Proving the ground-state spin of a seven-site cluster with 16 bonds as a site energy varies

The seven sites have one orbital each, and the 16 bonds are 1–2–…–7, 1–4, 1–5, 1–7, 2–4, 2–5, 2–7, 3–5, 3–7, 4–7 and 5–7. The Hamiltonian is H = −t Σ hᵢⱼ + U Σ nᵢ↑nᵢ↓, where hᵢⱼ = Σσ (c†ᵢσ cⱼσ + h.c.) hops along a bond. Here t = 1 and U = 12, so energies are in units of t.

Let H(λ) be this Hamiltonian with the energy of sites 2 and 4 lowered by λ. E(S) is the finite model's lowest energy with eight electrons and total spin S. Which spin is lowest at each point of 3 ≤ λ ≤ 6?

Lower bounds are rounded down, intervals where the spin is proved are rounded inwards, and those that contain a crossing outwards. Percentages come from the printed intervals.

Values on a grid prove nothing in between, but each E is a minimum of functions linear in λ, and so is concave. It therefore lies above the chord through any two lower bounds, between their points, and below the straight line ⟨H(λ)⟩ of any one trial state, whose slope is that state's occupation of the shifted sites, with a minus sign. The lower bounds below come from verified Cholesky factorizations (the numbers of multiplets are 588 for S = 1 and 140 for S = 2; 0.5 s in all), and the lines from the lowest state at each point, rounded upwards.

λ | E(1) ≥ | line above E(1) | E(2) ≥ | line above E(2) | other spins ≥
3 | −0.5476 | 7.4312 − 2.6595λ | −0.6054 | 7.3035 − 2.6362λ | −0.2588
4 | −3.2495 | 7.7148 − 2.741λ | −3.2830 | 7.5842 − 2.7167λ | −2.9342
5 | −6.0232 | 7.9929 − 2.8031λ | −6.0341 | 7.8816 − 2.7831λ | −5.8376
5.4 | −7.1498 | 8.46 − 2.8906λ | −7.1519 | 7.9982 − 2.8055λ | −7.0065
6 | −8.8898 | 8.5604 − 2.9083λ | −8.8444 | 8.166 − 2.835λ | −8.7659

The lines above E(2) from λ = 4 and 5 meet at λ ≈ 4.47892, at a height of −4.5837. The nearest rival chord, under E(1), is at −4.5779 there and clears both ends too, so S = 2 on that whole interval. Between λ = 5.4 and 6, the chord under E(1) minus the line 7.9982 − 2.8055λ above E(2) goes from 0.0017 to −0.0550, which gives S = 2 from 5.4 up to 5.417. Between λ = 6 and 5.4, the chord under E(2) minus the line 8.5604 − 2.9083λ above E(1) goes from 0.0450 to −0.00748, which gives S = 1 from 6 down to 5.486. The points were chosen one at a time, each near the middle of a long stretch that was still open. Using every interval's chords and the lines from its two ends, they decide this much:

point added | proved | share of the range left open
3 and 6 | S = 2 on (3, 3.39); S = 1 on (5.73, 6) | 78%
4 | S = 2 on (3, 4.31); S = 1 on (5.65, 6) | 45%
5 | S = 2 on (3, 5.12); S = 1 on (5.55, 6) | 14%
5.4 | S = 2 on (3, 5.417); S = 1 on (5.439, 6) | 0.73%

The quintet and the triplet cross somewhere in 5.417 ≤ λ ≤ 5.439. At λ = 5.4 their lines' slopes are −2.8055 and −2.8906, so raising λ favours the triplet.